A lower bound worked in full for H₂PCH⁺ with its H1–C–P–H2 dihedral at 125°, (3e, 3o)

The model geometry is planar Cs, with these bond lengths in Å: C–P 1.61; C–H1 1.08; P–H2 1.40; P–H3 1.41. Angles: H2–P–C 119°, H3–P–C 122°, H1–C–P 159°. Dihedral: H2–P–C–H1 180°. From there the two halves turn rigidly about C–P, until the dihedral H1–C–P–H2 is 125°. H is the Coulomb Hamiltonian of 3 electrons in the 3 natural orbitals of a doublet CASSCF/cc-pVDZ solution, with 10 inner orbitals kept full.

Orbitals (main atomic weights):
1: π(C–P); P 3p 55%, C 2p 41%
2: C 2p
3: π*(C–P); C 2p 52%, P 3p 43%

With E_pq = Σ_σ a†_pσ a_qσ, and leaving out the constant energy of the nuclei and inner orbitals, H = Σ h_pq E_pq + ½ Σ (pq|rs)(E_pq E_rs − δ_qr E_ps). The integrals below, rounded to whole millihartrees (mEh), define this finite model, whose lower bounds say nothing about the continuum. Those not related to them by permutation symmetry are zero.
h₁₁ = −1434, h₂₂ = −1434, h₃₃ = −1225, h₁₂ = −8, h₁₃ = −130, h₂₃ = −1
(11|11) = 408, (22|22) = 540, (33|33) = 428, (11|22) = 386, (11|33) = 405, (22|33) = 407
(12|12) = 17, (13|13) = 125, (23|23) = 17
(11|12) = 1, (11|13) = 31, (11|23) = 2, (12|13) = 5, (12|22) = 7, (12|23) = 15, (12|33) = 2, (13|22) = 114, (13|23) = 1, (13|33) = 53, (23|33) = 2

Enclose its lowest doublet energy E by a trial state and a certificate short enough to check.

Energy bounds are rounded outwards (lower ones down, upper ones up), and floors on eigenvalues and the certificate's constant are rounded down. Gaps come from the printed energies.

The determinant Φ with occupations |210⟩ has E₀ = 2h₁₁ + h₂₂ + (11|11) + 2(11|22) − (12|12) = −3139. These orthogonal functions have its spin:
E₃₁²Φ/2, with coupling to Φ (13|13) = 125, lies −2h₁₁ + 2h₃₃ − (11|11) + (33|33) − 2(11|22) + 2(22|33) + (12|12) − (23|23) = 480 above it
E₃₂E₂₁Φ, with squared norm 2 and coupling to Φ h₁₃ + (11|13) + (12|23) + (13|22) = 30
On Φ and these, H − E₀ has the lower triangle [0; 125, 480; 30, 7, 380]. The coefficients 1, −0.24, −0.06 give E ≤ −3139 − 34.3824/1.0648 ≤ −3171.29. Full CI, which is numerically exact, gives E ≤ −3172.570, so the correlation energy E₀ − E is 33.570 mEh.

On 3 electrons, H is a sum over pairs of K = (h + h′)/2 + v, where h and h′ act on the pair's two electrons and v is their repulsion. A doublet has on average 1.5 singlet and 1.5 triplet pairs. Each costs at least K's lowest eigenvalue for its spin (the D condition). The normalized pair 11 has 2×(−1434)/2 + 408 = −1026.0, and 12 has (−1434 − 1434)/2 + 386 ± 17. Here are K's blocks, as rounded lower triangles, each with a floor on its eigenvalues that was proved by exact elimination.
Singlet 11, 12, 13, 22, 23, 33: [−1026.0; −4.2, −1031.0; −48.1, 6.5, −799.5; 17.0, 4.2, 21.2, −894.0; 7.1, 64.0, −1.0, −0.7, −905.5; 125.0, 1.4, −17.0, 17.0, 2.1, −797.0] ≥ −1087.8
Triplet 12, 13, 23: [−1065.0; −3.5, −1049.5; −34.0, −3.0, −939.5] ≥ −1074.4
So E ≥ −1.5×1087.8 − 1.5×1074.4 = −3243.3, a gap of 211% of the correlation energy.

Holes give the Q condition. The full shell has the Fock elements F₁₁ = −1434 + 408 + 2×386 − 17 + 2×405 − 125 = 414, F₂₂ = −1434 + 540 + 2×386 − 17 + 2×407 − 17 = 658, F₃₃ = −1225 + 428 + 2×405 − 125 + 2×407 − 17 = 685, F₁₂ = 3 and F₁₃ = 167, and the energy tr(h + F) = −2336. Its 3 holes have −F for h and the same repulsion, and form 1.5 singlet and 1.5 triplet pairs.
Singlet 11, 12, 13, 22, 23, 33: [−6.0; −0.7, −133.0; −74.2, 7.0, −19.5; 17.0, 7.8, 21.2, −118.0; 7.1, 45.5, 1.5, 0, −247.5; 125.0, 1.4, −43.1, 17.0, 2.8, −257.0] ≥ −309.8
Triplet 12, 13, 23: [−167.0; −3.0, −269.5; −15.5, −0.5, −281.5] ≥ −283.7
So E ≥ −2336 − 1.5×309.8 − 1.5×283.7 ≥ −3226.3, a gap of 160%.

Subtracting squares first does better. Let γ_pq = ⟨E_pq⟩ and Γ_pq,rs = Σ_στ ⟨a†_pσ a†_qτ a_sτ a_rσ⟩ = Γ_qp,sr = Γ_rs,pq in a real state, so that ⟨H⟩ = Σ h_pq γ_pq + ½ Σ (pr|qs) Γ_pq,rs. ‖B‖² is ⟨B†B⟩ summed over any spin components, P†_pq = a†_p↑a†_q↓ + a†_q↑a†_p↓ (one term if p = q), and σ_pq = a†_p σ a_q with Pauli's matrices.
s₁ = ‖P†₁₃ − 0.65P†₁₁ − 0.17P†₃₃ + 0.05P†₁₂‖² = 2.4564 − 1.425γ₁₁ − 0.0025γ₂₂ − 1.0289γ₃₃ + 0.065γ₁₂ + 1.64γ₁₃ − 0.1γ₂₃ + 0.21125Γ₁₁,₁₁ + 0.0025Γ₁₂,₁₂ + 0.0025Γ₁₂,₂₁ + Γ₁₃,₁₃ + Γ₁₃,₃₁ + 0.01445Γ₃₃,₃₃ − 0.065Γ₁₁,₁₂ − 1.3Γ₁₁,₁₃ + 0.1105Γ₁₁,₃₃ + 0.1Γ₁₂,₁₃ + 0.1Γ₁₂,₃₁ − 0.017Γ₁₂,₃₃ − 0.34Γ₁₃,₃₃
s₂ = ‖σ₁₃ − 0.24σ₃₁ − 0.13σ₂₂ − 0.02σ₂₁‖² = 0.174γ₁₁ + 0.0507γ₂₂ + 3γ₃₃ + 0.0156γ₁₂ − 0.0008Γ₁₂,₁₂ − 0.0004Γ₁₂,₂₁ − 2.1152Γ₁₃,₁₃ − 1.0576Γ₁₃,₃₁ − 0.0507Γ₂₂,₂₂ + 0.12Γ₁₁,₂₃ + 1.44Γ₁₁,₃₃ − 0.0192Γ₁₂,₁₃ − 0.0156Γ₁₂,₂₂ + 0.3952Γ₁₂,₂₃ − 0.0096Γ₁₂,₃₁ + 0.1976Γ₁₂,₃₂
s₃ = ‖P†₂₂ + 0.46P†₁₁ + 0.12P†₃₃‖² = 1.226 − 0.2116γ₁₁ − γ₂₂ − 0.0144γ₃₃ + 0.1058Γ₁₁,₁₁ + 0.5Γ₂₂,₂₂ + 0.0072Γ₃₃,₃₃ + 0.46Γ₁₁,₂₂ + 0.0552Γ₁₁,₃₃ + 0.12Γ₂₂,₃₃
s₄ = ‖P†₂₂ + 0.18P†₁₂‖² = 1.0648 − 0.0324γ₁₁ − 1.0324γ₂₂ − 0.36γ₁₂ + 0.0324Γ₁₂,₁₂ + 0.0324Γ₁₂,₂₁ + 0.5Γ₂₂,₂₂ + 0.36Γ₁₂,₂₂
s₅ = ‖P†₁₁ + 0.67P†₁₃ + 0.62P†₁₂ + 0.29P†₃₃‖² = 2.7507 − 1.8333γ₁₁ − 0.3844γ₂₂ − 0.533γ₃₃ − 1.24γ₁₂ − 1.7286γ₁₃ − 0.8308γ₂₃ + 0.5Γ₁₁,₁₁ + 0.3844Γ₁₂,₁₂ + 0.3844Γ₁₂,₂₁ + 0.4489Γ₁₃,₁₃ + 0.4489Γ₁₃,₃₁ + 0.04205Γ₃₃,₃₃ + 1.24Γ₁₁,₁₂ + 1.34Γ₁₁,₁₃ + 0.29Γ₁₁,₃₃ + 0.8308Γ₁₂,₁₃ + 0.8308Γ₁₂,₃₁ + 0.3596Γ₁₂,₃₃ + 0.3886Γ₁₃,₃₃

In ⟨H⟩ − 102.1s₁ − 70s₂ − 26.9s₃ − 27.7s₄ − 2s₅, these coefficients change:
constant: −2.4564×102.1 − 1.226×26.9 − 1.0648×27.7 − 2.7507×2 ≥ −318.78
γ₁₁: −1434 + 1.425×102.1 − 0.174×70 + 0.2116×26.9 + 0.0324×27.7 + 1.8333×2 ≈ −1290.43
γ₂₂: −1434 + 0.0025×102.1 − 0.0507×70 + 26.9 + 1.0324×27.7 + 0.3844×2 ≈ −1381.03
γ₃₃: −1225 + 1.0289×102.1 − 3×70 + 0.0144×26.9 + 0.533×2 ≈ −1328.5
γ₁₂: −16 − 0.065×102.1 − 0.0156×70 + 0.36×27.7 + 1.24×2 ≈ −11.28
γ₁₃: −260 − 1.64×102.1 + 1.7286×2 ≈ −423.99
γ₂₃: −2 + 0.1×102.1 + 0.8308×2 ≈ 9.87
Γ₁₁,₁₁: 204 − 0.21125×102.1 − 0.1058×26.9 − 0.5×2 ≈ 178.59
Γ₁₂,₁₂: 386 − 0.0025×102.1 + 0.0008×70 − 0.0324×27.7 − 0.3844×2 ≈ 384.13
Γ₁₂,₂₁: 17 − 0.0025×102.1 + 0.0004×70 − 0.0324×27.7 − 0.3844×2 ≈ 15.11
Γ₁₃,₁₃: 405 − 102.1 + 2.1152×70 − 0.4489×2 ≈ 450.07
Γ₁₃,₃₁: 125 − 102.1 + 1.0576×70 − 0.4489×2 ≈ 96.03
Γ₂₂,₂₂: 270 + 0.0507×70 − 0.5×26.9 − 0.5×27.7 ≈ 246.25
Γ₃₃,₃₃: 214 − 0.01445×102.1 − 0.0072×26.9 − 0.04205×2 ≈ 212.25
Γ₁₁,₁₂: 2 + 0.065×102.1 − 1.24×2 ≈ 6.16
Γ₁₁,₁₃: 62 + 1.3×102.1 − 1.34×2 = 192.05
Γ₁₁,₂₂: 17 − 0.46×26.9 ≈ 4.63
Γ₁₁,₂₃: 10 − 0.12×70 = 1.6
Γ₁₁,₃₃: 125 − 0.1105×102.1 − 1.44×70 − 0.0552×26.9 − 0.29×2 ≈ 10.85
Γ₁₂,₁₃: 4 − 0.1×102.1 + 0.0192×70 − 0.8308×2 ≈ −6.53
Γ₁₂,₂₂: 14 + 0.0156×70 − 0.36×27.7 = 5.12
Γ₁₂,₂₃: 30 − 0.3952×70 ≈ 2.34
Γ₁₂,₃₁: 10 − 0.1×102.1 + 0.0096×70 − 0.8308×2 ≈ −1.2
Γ₁₂,₃₂: 228 − 0.1976×70 ≈ 214.17
Γ₁₂,₃₃: 2 + 0.017×102.1 − 0.3596×2 ≈ 3.02
Γ₁₃,₃₃: 106 + 0.34×102.1 − 0.3886×2 ≈ 139.94
Γ₂₂,₃₃: 17 − 0.12×26.9 ≈ 13.77
Sharing each, unrounded, among its equal moments gives new integrals, and a new K.
Singlet 11, 12, 13, 22, 23, 33: [−933.26; 0.37, −936.49; −14.10, −1.40, −763.36; 4.63, −0.37, 21.21, −888.53; 1.13, 2.26, 0.18, 3.49, −930.76; 10.85, 2.13, −50.95, 13.77, 6.32, −904.00] ≥ −937.35
Triplet 12, 13, 23: [−966.70; −0.20, −955.43; 0.08, −1.82, −964.76] ≥ −966.71
So E ≥ −318.78 − 1.5×937.35 − 1.5×966.71 = −3174.87, a gap of 6.9%, and with the short trial state −3174.87 ≤ E ≤ −3171.29.

What each square buys, with the weights optimized afresh each time:
square | E ≥ with those up to it | E ≥ with all but it
s₁ | −3199.8 | −3237.9
s₂ | −3193.6 | −3198.7
s₃ | −3179.2 | −3182.5
s₄ | −3175.0 | −3179.2
s₅ | −3174.9 | −3175.0

A semidefinite program over all squares of aa, a†a† and a†a (DQG) certifies −3173.579 (a gap of 3.0%, in 0.04 s). Adding T1 and T2′, the sums of two squares of cubic operators whose three-electron terms cancel, gives −3172.571 (exact but for rounding).